Weighted cluster bounds for the Kondo–Hubbard model on the zigzag ladder at n = 1

Spin-½ electrons move on an infinite one-dimensional lattice. Each site i also has a localized spin ½, labelled i′. The bonds are of two types:
  α (first neighbours): j–(j+1), with t = 1
  β (second neighbours): j–(j+2), with t = 0.3
Each site has four bonds.

  H = −Σ_bonds t T_ij + Σ_sites [U d_i + J_K S_i·S_i′],

with T_ij = Σ_σ (c†_iσ c_jσ + h.c.), n_i = n_i↑ + n_i↓, d_i = n_i↑ n_i↓ and S_i the spin at i. Here U = 1 and J_K = 1.5. There is n = 1 electron per site, and e is the ground-state energy per site. How well do clusters of 2 to 5 sites, and stars, bound e from below?

Bounds are rounded outwards (lower ones down, upper ones up), and levels are rounded down unless marked “about”. Unless stated otherwise, gaps and percentages come from the printed numbers.

Single bonds. Sharing each site's terms equally among its bonds writes H as a sum of two-site operators h.
  α, 1 per cell: h = −T_12 + 0.375(S_1·S_1′ + S_2·S_2′) + 0.25(d_1 + d_2). With N = 0 to 4 electrons the lowest levels are 0, −3/32 − 0.0625√313 ≥ −1.1995, −1.9156, 5/32 − 0.0625√313 ≥ −0.9495 and 0.5.
  β, 1 per cell: h = −0.3 T_12 + 0.375(S_1·S_1′ + S_2·S_2′) + 0.25(d_1 + d_2). The levels are 0, −3/32 − 0.0375√129 ≥ −0.5197, −0.7015, 5/32 − 0.0375√129 ≥ −0.2697 and 0.5.
The minima add, so e ≥ −1.9156 − 0.7015 = −2.6171.

Stars. Give each site its own terms, with μ = 0.5, and half of each of its bonds. Its neighbours then enter through a single orbital 2, with hopping ½√(Σt²).
  Σt² = 2 × 1² + 2 × 0.3², so h = −√0.545 T_12 + 1.5 S_1·S_1′ + d_1 − 0.5 n_1, with lowest levels 0, −0.8125 − 0.0375√857 ≥ −1.9103, −2.0689, −0.8125 − 0.0375√857 ≥ −1.9103 and 0 for N = 0 to 4.
So e ≥ −2.0689 + 0.5 = −1.5689.

Upper bounds come from trial states. Uncorrelated sites, filled at random so as to minimize just the on-site terms, have energy −1.125. A Fermi sea among frozen local spins (hardly any net spin) gives e ≤ −1.1489. Matrix-product states of bond dimension 16, 40 and 100 give e ≤ −1.4927, −1.4941 and −1.4942. A gap is the distance from a lower bound to −1.4942, relative to the energy −1.125 + 1.4942 = 0.3692 gained over the uncorrelated sites.

Anderson's clusters. Averaging a ground state over the lattice's symmetries keeps its energy and gives equivalent terms equal means. So if a cluster operator h has the same total coefficient, for each type of term, as one cell of H − μ Σ n_i, then e − μ = ⟨h⟩, which is at least the lowest level λ of h over all sectors of particle number and Sᶻ. Each bound has its own best μ, and a cluster's means refer to a mixture of the lowest states of h with the right density. The table gives the lower bound on e when each total is shared equally, and when the shares are optimized.
row | sites | shape | bonds | largest sector | equal weights | optimized | gap | seconds
(a) | 0 1 2 | triangle | 2α 1β | 56 | −1.7307 | −1.6815 | 51% | 0.1
(b) | 0 1 2 3 | two triangles | 3α 2β | 346 | −1.6432 | −1.5394 | 12% | 0.3
(c) | 0 1 2 3 4 | three triangles | 4α 3β | 2252 | −1.6041 | −1.5142 | 5.4% | 2
Optimized, (b) with 4 sites beats every equal-weight row.

Number the sites as listed, from 1. Row (a) has bonds α 12 23, β 13. Its optimized weights, at μ = 0.35, round to
  h = −(T_12 + T_23)/2 − 0.3 T_13 + 0.42(S_1·S_1′ + S_3·S_3′)/2 + 1.08 S_2·S_2′ + 0.81(d_1 + d_3)/2 + 0.19 d_2 − 0.35(n_1 + n_3)/2.
With 0, 1, 2, … electrons the lowest levels are about 0.00, −1.37, −2.028, −2.031, −1.69, −1.05, 0.30. The proved minimum gives e ≥ −2.0315 + 0.35 = −1.6815.

Row (b) has bonds α 12 23 34, β 13 24. Its optimized weights, at μ = 0.68, round to
  h = −0.5(T_12 + T_34)/2 − 0.5 T_23 − 0.3(T_13 + T_24)/2 + 1.5(S_2·S_2′ + S_3·S_3′)/2 + 0.03(d_1 + d_4)/2 + 0.97(d_2 + d_3)/2 − 0.68(n_2 + n_3)/2.
The levels are about 0.00, −1.40, −2.204, −2.218, −2.220, −2.198, −2.13, −1.47, −0.36. The proved minimum gives e ≥ −2.2200 + 0.68 = −1.5400. A separate certificate, not shown, has less rounded coefficients, and its own minimum over all particle numbers gives −1.5394.

Row (c) has bonds α 12 23 34 45, β 13 24 35. In its certificate, at μ = 0.6, h is the sum over rows of the coefficient times the average of the operators.
operators | equal share | mean at equal shares (uncertified) | optimized coefficient, rounded
T_ij on α bonds, total −1:
  T_12, T_45 | 1/2 | 0.95 | −0.22
  T_23, T_34 | 1/2 | 0.85 | −0.78
T_ij on β bonds, total −0.3:
  T_13, T_35 | 2/3 | 0.19 | −0.2
  T_24 | 1/3 | 0.16 | −0.1
S_i·S_i′, total 1.5:
  S_1·S_1′, S_5·S_5′ | 2/5 | −0.58 | 0
  S_2·S_2′, S_4·S_4′ | 2/5 | −0.46 | 0.58
  S_3·S_3′ | 1/5 | −0.47 | 0.92
d_i, total 1:
  d_1, d_5 | 2/5 | 0.09 | 0
  d_2, d_4 | 2/5 | 0.12 | 0.51
  d_3 | 1/5 | 0.12 | 0.49
n_i, total −0.6:
  n_1, n_5 | 2/5 | 1.02 | −0.02
  n_2, n_4 | 2/5 | 0.99 | −0.33
  n_3 | 1/5 | 0.98 | −0.25
The levels are about 0.00, −1.28, −1.80, −2.091, −2.113, −2.115, −2.108, −2.101, −1.80, −1.39, −0.20. The proved minimum gives e ≥ −2.1149 + 0.6 = −1.5149. A separate certificate with less rounded coefficients gives −1.5142. Equal weights let ⟨S_2·S_2′⟩ exceed ⟨S_1·S_1′⟩ by 0.12, and the optimum brings both to about −0.54.

Reweighting (c) gains 0.0899, or 82% of its gap at equal weights. By the unrounded bounds of separate runs, reweighting only S_i·S_i′ gives 49% of that gain, only d_i gives 2%, only T_ij gives 1% and only n_i gives 1%. Reweighting all but S_i·S_i′ gives 67%, all but d_i gives 81%, all but T_ij gives 51% and all but n_i gives 85%.

The gap 0.0200 of (c) splits among the terms of H by the difference of their uncertified means:
term | coefficient per site | mean in the bound | in the best trial state | part of the gap
T_ij on α bonds | −1 | 0.7550 | 0.7174 | 0.0376
T_ij on β bonds | −0.3 | 0.1931 | 0.1258 | 0.0202
S_i·S_i′ | 1.5 | −0.5358 | −0.5562 | −0.0306
d_i | 1 | 0.1025 | 0.0953 | −0.0072

Result: −1.5142 ≤ e ≤ −1.4942, a gap of 5.4%. The lower bound comes from the separate certificate for row (c). The best mean-field energy found, −1.1489, is too high by 0.3453 to 0.3653.